The lowest band of a two-dimensional electron in a reversing magnetic field

H = −∂²/∂x² + (−i∂/∂y − A(x))² acts in the continuum plane. The field B = A′ is −2 for x < 0, 0 for 0 < x < 1 and 1 for x > 1, and A(0) = 0. Enclose E, the bottom of the spectrum.

Bounds are rounded outwards (lower ones down, upper ones up), and the least values of G and the parabolas' minima are rounded down. Gaps come from the printed numbers.

Here A = −2x, 0 and x − 1 in turn. For ψ = e^(iky)f(x), the potential for f is (A − k)², with lowest level E(k). The commutator of the two velocities gives H ≥ −B ≥ −1. Dropping the field altogether gives 0.

From above, take f = 21 + 8x − 4x² on −1.5 < x < 3.5, and 0 elsewhere.
x | ∫f² | ∫f′² | ∫Af² | ∫A²f²
−1.5 to 0 | 1359/5 | 312 | 4563/20 | 10287/35
0 to 1 | 8423/15 | 64/3 | 0 | 0
1 to 3.5 | 2500/3 | 1000/3 | 15625/24 | 15625/21
The best k is ⟨A⟩ ≈ 0.5275, with energy 0.4000 + 0.6228 − 0.2783, so E ≤ 0.745.

At k = 0.4, for any continuous F, expanding ∫(f′ + Ff)² ≥ 0 bounds E(k) by the least of G = F′ − F² + (A − 0.4)².
x | F | G | least
below −0.5 | −0.28 + 1.6x | 1.6816 + 2.496x + 1.44x² | 0.600
−0.5 to −0.25 | −0.4 + 1.36x | 1.36 + 2.688x + 2.1504x² | 0.553
−0.25 to 0 | −0.46 + 1.12x | 1.0684 + 2.6304x + 2.7456x² | 0.582
0 to 0.25 | −0.46 + 0.64x | 0.5884 + 0.5888x − 0.4096x² | 0.588
0.25 to 0.5 | −0.42 + 0.48x | 0.4636 + 0.4032x − 0.2304x² | 0.550
0.5 to 0.75 | −0.4 + 0.44x | 0.44 + 0.352x − 0.1936x² | 0.567
0.75 to 1 | −0.37 + 0.4x | 0.4231 + 0.296x − 0.16x² | 0.555
1 to 1.25 | −0.53 + 0.56x | 2.2391 − 2.2064x + 0.6864x² | 0.553
1.25 to 1.5 | −0.68 + 0.68x | 2.1776 − 1.8752x + 0.5376x² | 0.574
1.5 to 1.75 | −0.74 + 0.72x | 2.1324 − 1.7344x + 0.4816x² | 0.572
1.75 to 2 | −0.74 + 0.72x | 2.1324 − 1.7344x + 0.4816x² | 0.570
2 to 2.25 | −0.66 + 0.68x | 2.2044 − 1.9024x + 0.5376x² | 0.550
2.25 to 2.5 | −0.48 + 0.6x | 2.3296 − 2.224x + 0.64x² | 0.565
above 2.5 | −1.48 + x | 0.7696 + 0.16x | 1.169
So E(0.4) ≥ 0.550, against an uncertified estimate of 0.639.

Outside −4 ≤ k ≤ 4, |A − k| ≥ 4 for 0 ≤ x ≤ 1. Any zero of A − k then has 2.5 magnetic lengths of uniform field on each side. Cut out with Neumann ends, that oscillator starts above 0.98|B|, and the potential is higher everywhere else, so E(k) ≥ 0.98. In between, E(k) − k² is a minimum of functions linear in k, so it's concave and lies above its chords. Fine step potentials bound E(k) at each node:
k | E(k) ≥ | parabola below E back to the last node (rounded) | its minimum
−4 | 17.939 | – | –
0 | 0.754 | k² − 0.2963k + 0.7540 | 0.754 at 0
0.4 | 0.639 | k² − 0.6875k + 0.7540 | 0.635 at 0.34
0.5 | 0.645 | k² − 0.8400k + 0.8150 | 0.638 at 0.42
1 | 0.808 | k² − 1.1740k + 0.9820 | 0.637 at 0.59
1.7 | 0.985 | k² − 2.4471k + 2.2551 | 0.758 at 1.22
2.5 | 0.999 | k² − 4.1825k + 5.2053 | 0.831 at 2.09
3.2 | 0.999 | k² − 5.7000k + 8.9990 | 0.876 at 2.85
4 | 0.999 | k² − 7.2000k + 13.7990 | 0.839 at 3.60
The weakest stretch, 0 to 0.4, gives E ≥ 0.635.

Finite elements at k = 0.404 give E ≤ 0.639281. Adding nodes where the bound is weakest, with each E(k) bounded to five places:
nodes | weakest k | lower | gap/max abs(B) | seconds
2 | 1.06 | −7.7 | 4.2 | 0.9
4 | 0.21 | 0.18 | 0.23 | 1
7 | 0.47 | 0.53 | 0.055 | 2
11 | 0.42 | 0.63880 | 2.4e-4 | 4
13 | 0.41 | 0.639206 | 3.8e-5 | 4
With 13 nodes, the parabolas stay above the unrounded upper bound outside [0.38, 0.42], so any minimizing k lies there.

At k = 0.404, ⟨x⟩ ≈ 0.90, ⟨(A − k)²⟩ ≈ 0.266 and E″ ≈ 1.3, and the regions hold 0.1501, 0.3969 and 0.4530 of the state (uncertified). The band dips at least 0.360 below the bulk Landau level 1.